Weighted clusters for the spin-1/2 J–Q model on the triangle-decorated face-centred cubic lattice, J = (1, 1), Q = 5

Spins 1/2 sit on the infinite face-centred cubic lattice with an extra site joined to both ends of every bond. Its 3D cell has seven sites (A, B1 to B6), and A(1,0,0) is A shifted by (1,0,0) cells. Each cell's 18 bonds form two symmetry classes:
class 1, J₁ = 1: A–A(1,0,0), A–A(0,1,0), A–A(0,0,1), A–A(1,−1,0), A–A(1,0,1), A–A(0,1,1) (original bonds, making a connected net)
class 2, J₂ = 1: A–B1, A–B1(0,−1,−1), A–B2, A–B2(0,−1,0), A–B3, A–B3(−1,0,−1), A–B4, A–B4(−1,1,0), A–B5, A–B5(0,0,1), A–B6, A–B6(1,0,0) (making a connected net)
H = Σ J Sᵢ·Sⱼ − Q Σ R counts each bond once, with Q = 5 and ħ = 1. Each cell has a term R on the rings A–A(0,0,1)–A(1,−1,1)–A(1,−1,0), A–A(0,1,0)–A(1,1,1)–A(1,0,1) and A–A(0,1,1)–A(1,1,1)–A(1,0,0). On a ring 1–2–3–4, R = Π₁₂Π₃₄ + Π₁₄Π₂₃, with the singlet projector Πᵢⱼ = 1/4 − Sᵢ·Sⱼ. Bound the ground-state energy per site, e.

Bounds are rounded outwards (lower ones down, upper ones up). Unless stated otherwise, gaps and percentages come from the printed numbers.

Let c₁, c₂ be the means of ⟨S·S⟩ over each class and r that of ⟨R⟩ over the rings. Then e = (6/7)c₁ + (12/7)c₂ − (15/7)r. One bond has S·S = −3/4, 1/4 at total spin 0, 1, with levels −0.75, 0.25. R lies between 0 and 3/2. Term by term, e ≥ −(18/7) × 0.75 − (3/7) × 7.5 > −5.1429.

Any state bounds e from above. These repeat a unit along the given cell vectors, perhaps with commuting or disjoint gates on top, so that interval arithmetic can evaluate them on the infinite lattice.
optimized unit | repeated by | e ≤
28 unentangled spins | (1,1,1) (1,−1,1) (1,−1,−1) | −0.9417
one 16-site and twelve 1-site clusters | (1,1,1) (1,0,2) (1,−1,−1) | −0.9755
one 16-site and twelve 1-site clusters joined by one 4-site gate | (1,1,1) (1,0,2) (1,−1,−1) | −1.0103

For Anderson's cluster bound, spread one cell's total couplings, 6 for c₁, 12 for c₂ and −15 for r, over the matching terms in a cluster, to make an operator W. Averaged over its symmetry copies, ⟨W⟩ = 7e in the ground state, so e ≥ λ/7 for its lowest eigenvalue λ. The weights can be tuned, and other terms added with weights that cancel over equivalent places, since neither changes that average. These are five of 38 clusters tried with tuned weights, each the best trade-off of bound and simplicity in its size range, except III, picked as a weaker contrast:
I, a class-1 square with four of its 70 neighbours: A, A(1,0,0), A(1,1,1), A(0,1,1), A(0,1,0), A(1,0,1), B1, B6(1,1,1)
II, a triangle with seven of its 40 neighbours: A, B1, A(0,1,1), A(0,0,1), A(−1,1,0), A(−1,0,0), A(−1,1,1), A(0,1,0), A(1,0,1), A(1,0,0)
III, a class-1 square with six of its 70 neighbours: A, A(1,0,0), A(1,1,1), A(0,1,1), A(0,1,0), A(1,0,1), B1, B1(1,0,0), B6(1,0,0), B6(1,1,1)
IV, a class-2 bond with nine of its 23 neighbours and two further sites: A, B1, A(0,1,1), B6, B6(1,0,0), A(1,0,0), A(−1,0,0), A(0,1,0), A(0,0,1), A(−1,1,0), A(1,0,1), A(1,1,1), A(−1,1,1)
V, a class-2 bond with twelve of its 23 neighbours and two further sites: A, B1, A(0,1,1), A(0,−1,−1), A(1,0,0), A(−1,0,0), A(0,1,0), A(0,0,1), A(−1,1,0), A(1,0,1), A(0,−1,0), A(0,0,−1), A(1,−1,0), A(−1,0,−1), A(1,−1,1), A(−1,1,−1)

The table has certified lower bounds on e, with the number of free weights in brackets. The gap is from a row's best bound to the best trial state's energy, relative to 0.7424, that state's depth below the infinite-temperature energy −15/56.
cluster | sites | bonds by class | equal weights | tuned weights | added pair terms | added four-site terms | gap | seconds
I | 8 | 12+4 | −2.3901 | −2.2156 (7) | −2.2143 (10) | −2.2143 (41) | 162% | 0.5
II | 10 | 21+2 | −2.4768 | −1.8861 (16) | −1.8429 (26) | not run | 112% | 0.5
III | 10 | 12+8 | −2.2542 | −2.1834 (2) | −2.1776 (3) | −2.1763 (7) | 157% | 0.8
IV | 13 | 25+6 | −2.0353 | −1.6939 (13) | −1.6604 (22) | not run | 88% | 2
V | 16 | 44+2 | −2.2297 | −1.6342 (17) | −1.6070 (34) | not run | 80% | 41
On V, tuned weights close 49% of the gap from −2.2297 and added pair terms 2.2%.

Number the sites of IV from 1 to 13. Each row's terms share its weight evenly.
for | terms | equal weight | mean in a ground state of that W | tuned weight
c₁ | 1–3 | 0.24 | 0.106 | 2.54
c₁ | 1–6, 1–7 | 0.48 | 0.116 | 4.64
c₁ | 1–8, 1–9, 1–10, 1–11 | 0.96 | −0.265 | 5.25
c₁ | 3–8, 3–9, 3–10, 3–11 | 0.96 | −0.246 | 4.72
c₁ | 3–12, 3–13 | 0.48 | 0.119 | −0.36
c₁ | 6–8, 6–11, 7–9, 7–10 | 0.96 | −0.270 | −0.59
c₁ | 6–12, 7–13 | 0.48 | 0.144 | −3.01
c₁ | 8–10, 9–11 | 0.48 | 0.087 | 0.37
c₁ | 8–12, 9–13, 10–13, 11–12 | 0.96 | −0.390 | −7.56
c₂ | 1–2 | 2 | −0.240 | 2.48
c₂ | 1–4, 1–5 | 4 | −0.202 | 5.92
c₂ | 2–3 | 2 | −0.357 | 1.79
c₂ | 4–7, 5–6 | 4 | −0.527 | 1.81
r | 1–3–12–6, 7–13–3–1 | −5 | 0.147 | −6.03
r | 1–8–12–11, 10–13–9–1 | −5 | 0.926 | −7.59
r | 7–10–3–9, 8–3–11–6 | −5 | 0.779 | −1.38
Equal weights let r be 0.147 on 1–3–12–6 but 0.926 on the equivalent 1–8–12–11. Tuning gives these two terms the weights −3.0 and −3.8, and both means become 0.608 in a mixture of the tuned W's lowest states. For total Sᶻ = 1/2, 3/2, 5/2, 7/2, 9/2, W's lowest levels are −11.8608, −11.8584, −11.8546, −11.8511, −11.8511, and no other sector goes below the least of them. With these rounded weights, interval Cholesky factorization proves W ≥ −11.8608, so e ≥ −1.6944. The table's −1.6939 comes from a separate certificate, with the weights tuned to seven decimals.

That optimum still tells apart operators that the lattice makes equivalent. Added terms equalize the sets (a), (b) and (c) in turn, each the best of up to four tried, using seven of the nine further free weights.
set | added terms | mean just before its turn | weight
(a) | S·S on 1–12, 1–13 | 0.166 | −2.78
(a) | S·S on 3–6, 3–7 | 0.149 | 0.2
(a) | S·S on 8–11, 9–10 | 0.249 | 2.58
(b) | S·S on 2–6, 2–7 | −0.018 | 0.49
(b) | S·S on 2–12, 2–13 | −0.066 | −0.06
(b) | S·S on 3–4, 3–5 | −0.014 | 0.15
(b) | S·S on 4–13, 5–12 | −0.152 | −0.58
(c) | S·S on 6–9, 6–10, 7–8, 7–11 | −0.005 | 0.23
(c) | S·S on 8–9, 10–11 | −0.011 | 0.02
(c) | S·S on 8–13, 9–12, 10–12, 11–13 | −0.028 | −0.25
The 16 earlier weights are now 2.99, 5.65, 6.36, 4.5, −0.69, −0.85, −3.03, 0.06, −8.99, 2.82, 5.99, 1.5, 1.69, −5.43, −8.08, −1.49. With this rounding, W ≥ −11.6240, so e ≥ −1.6606, a gain of 0.0338. With unrounded weights, the three steps bring 83%, 16% and 1% of the gain. The table's −1.6604 comes from a separate certificate, with all 22 free weights tuned to seven decimals.

The best lower bound is the table's entry for V with added pair terms, whose certificate isn't printed. So −1.6070 ≤ e ≤ −1.0103, which is 0.0686 to 0.6653 below the unentangled state's −0.9417.
uncertified mean | optimum of cluster V | best trial state | difference × coefficient in e
c₁ | −0.1067 | −0.1004 | 0.0054
c₂ | −0.2770 | −0.0967 | 0.3091
r | 0.4856 | 0.3540 | 0.2820
The last column adds up to 0.5965, which differs from cluster V's gap of 0.5967 owing to rounding.

Retuning cluster IV, without added terms, at other values of Q gives these bounds, beside its uncertified means:
Q | e ≥ | c₁ | c₂ | r
2 | −0.9469 | −0.13 | −0.22 | 0.54
3 | −1.1861 | −0.14 | −0.19 | 0.57
4 | −1.4362 | −0.14 | −0.17 | 0.59
6 | −1.9570 | −0.15 | −0.14 | 0.62
7 | −2.2239 | −0.15 | −0.13 | 0.63
9 | −2.7656 | −0.15 | −0.11 | 0.64
Used as a trial state at another Q, the original ground state has energy e + (−(3/7)r)(Q − 5), which can't be below that row's bound. Since e ≤ −1.0103, Q = 9 gives r ≤ (−2.7656 + 1.0103)/(−12/7) ≤ 1.024 and Q = 2 gives r ≥ (−0.9469 + 1.0103)/(9/7) ≥ 0.049.